A renormalized lower bound for the spin-1 Heisenberg chain with a Dzyaloshinskii–Moriya term

Each site n ∈ ℤ has a spin Sₙ of length 1 (ħ = 1), and

H = Σₙ [Sₙ·Sₙ₊₁ + 0.5 (SᶻₙSˣₙ₊₁ − SˣₙSᶻₙ₊₁)].

Bound the ground-state energy per site, e, by consistent marginals that a matrix-product tensor compresses.

Bounds are rounded outwards (lower ones down, upper ones up). Gaps come from the printed numbers.

Take the matrix-product state with A(+) = [[4, 5], [−5, −6]], A(0) = [[0, 7], [7, 0]] and A(−) = [[−6, 5], [−5, 4]]. On the entries 11, 12, 22 of a symmetric M, its transfer map M → ΣAMAᵀ is [[52, −20, 99], [10, −49, −10], [99, 20, 52]], with leading eigenvalue 151. Contracting with the fixed point [[0.500, 0], [0, 0.500]] (shown rounded) on both sides gives ⟨Sₙ·Sₙ₊₁⟩ = −1.2635 and ⟨SᶻₙSˣₙ₊₁ − SˣₙSᶻₙ₊₁⟩ = −0.3473, so e ≤ −1.437. Bond dimension χ = 48 gives e ≤ −1.515. The best product state found has −1.118, which puts the correlation energy at about 0.397. Gaps to −1.515, in brackets below, are fractions of that.

Minimizing the energy over density matrices of a window whose left and right marginals agree gives e ≥ −2.159 on 2 sites (162%), −1.623 on 3 (27%), −1.621 on 4 (27%) and −1.554 on 5 (9.8%), the last in 6 s.

Beyond four sites, keep only ω = (1⊗W⊗1)ρ(1⊗W⊗1)ᵀ, of side 9χ², where W sends the inner spins to the product of their matrices: ++ → [[−9, −10], [10, 11]], +0 → [[35, 28], [−42, −35]], +− → [[−49, 40], [60, −49]], 0+ → [[−35, −42], [28, 35]], 00 → [[49, 0], [0, 49]], 0− → [[−35, 28], [−42, 35]], −+ → [[−49, −60], [−40, −49]], −0 → [[35, −42], [28, −35]], −− → [[11, −10], [10, −9]], and so on. If R and L multiply in one more spin's matrix on the right and on the left, the next length's ω′ ⪰ 0 has tr_right ω′ = (1⊗R)ω(1⊗R)ᵀ and tr_left ω′ = (L⊗1)ω(L⊗1)ᵀ. The true state meets all these conditions whatever the tensor, so each entry below is a lower bound on e. A column ends when it stalls, closes the gap or grows costly.

sites | side of ρ | the tensor above | a χ = 3 tensor with energy −1.455
6 | 729 | −1.555 (10%), 0.2 s | −1.554 (9.8%), 1 s
8 | 6561 | −1.546 (7.8%), 0.2 s | −1.537 (5.5%), 3 s
12 | 3¹² | −1.544 (7.3%), 0.4 s | −1.532 (4.3%), 6 s
16 | 3¹⁶ | −1.544 (7.3%), 0.6 s | −1.532 (4.3%), 10 s

Compression leaves a gap of 0.017 at best in this table, 2.3 times smaller than the 0.039 of five full sites. A random χ = 2 tensor gives −1.559 (11%) on 12 sites. Altogether −1.532 ≤ e ≤ −1.515. The lower bound comes from the table's entry for 16 sites and χ = 3, and the upper from the state with χ = 48, by separate certificates that are not printed.

uncertified mean | optimum on 16 sites, χ = 3 | a trial state of large χ
Sₙ·Sₙ₊₁ | −1.3064 | −1.2941
SᶻₙSˣₙ₊₁ − SˣₙSᶻₙ₊₁ | −0.4495 | −0.4423